Proving the ground-state spin of a complete bipartite graph of 2 and 4 sites as a site energy varies

The six sites have one orbital each, and the eight bonds are 2–3, 1–3, 1–4, 1–5, 1–6, 2–4, 2–5 and 2–6. The Hamiltonian is H = −t Σ hᵢⱼ + Σ εᵢnᵢ + U Σ nᵢ↑nᵢ↓, where hᵢⱼ = Σσ (c†ᵢσ cⱼσ + h.c.) hops along a bond. Here t = 1 and U = 4, so energies are in units of t. The site energy εᵢ is −1 on sites 1 and 2, and 0 elsewhere.

Let H(λ) be this Hamiltonian with the energy of sites 3, 4 and 5 lowered by λ. E(S) is the finite model's lowest energy with four electrons and total spin S. Which spin is lowest at each point of 0 ≤ λ ≤ 1.5?

Lower bounds are rounded down, intervals where the spin is proved are rounded inwards, and those that contain a crossing outwards. Percentages come from the printed intervals.

Values on a grid prove nothing in between, but each E is a minimum of functions linear in λ, and so is concave. It therefore lies above the chord through any two lower bounds, between their points, and below the straight line ⟨H(λ)⟩ of any one trial state, whose slope is that state's occupation of the shifted sites, with a minus sign. The lower bounds below come from verified Cholesky factorizations (the numbers of multiplets are 105 for S = 0 and 105 for S = 1; 0.1 s in all), and the lines from the lowest state at each point, rounded upwards.

λ | E(0) ≥ | line above E(0) | E(1) ≥ | line above E(1) | other spins ≥
0 | −6.0803 | −6.0802 − 1.4592λ | −6.0244 | −6.0243 − 1.6701λ | −4.3723
0.5 | −6.9904 | −6.055 − 1.8707λ | −6.9536 | −5.6665 − 2.5738λ | −5.5393
0.6 | −7.1785 | −6.0439 − 1.8907λ | −7.2117 | −5.6584 − 2.5886λ | −5.7757
1.5 | −9.3314 | −5.4563 − 2.5833λ | −9.6025 | −5.5146 − 2.7251λ | −7.9525

The lines above E(1) from λ = 0.6 and 1.5 meet at λ ≈ 1.05348, at a height of −8.3854. The nearest rival chord, under E(0), is at −8.2633 there and clears both ends too, so S = 1 on that whole interval. Between λ = 0.5 and 0.6, the chord under E(1) minus the line −6.055 − 1.8707λ above E(0) goes from 0.03675 to −0.03428, which gives S = 0 from 0.5 up to 0.5517. Between λ = 0.6 and 0.5, the chord under E(0) minus the line −5.6584 − 2.5886λ above E(1) goes from 0.03306 to −0.0377, which gives S = 1 from 0.6 down to 0.5533. The points were chosen one at a time, each near the middle of a long stretch that was still open. Using every interval's chords and the lines from its two ends, they decide this much:

point added | proved | share of the range left open
0 and 1.5 | S = 0 on (0, 0.06); S = 1 on (1.02, 1.5) | 64%
0.5 | S = 0 on (0, 0.54); S = 1 on (0.66, 1.5) | 8.0%
0.6 | S = 0 on (0, 0.5517); S = 1 on (0.5533, 1.5) | 0.11%

The singlet and the triplet cross somewhere in 0.5517 ≤ λ ≤ 0.5533. At λ = 0.6 their lines' slopes are −1.8907 and −2.5886, so raising λ favours the triplet.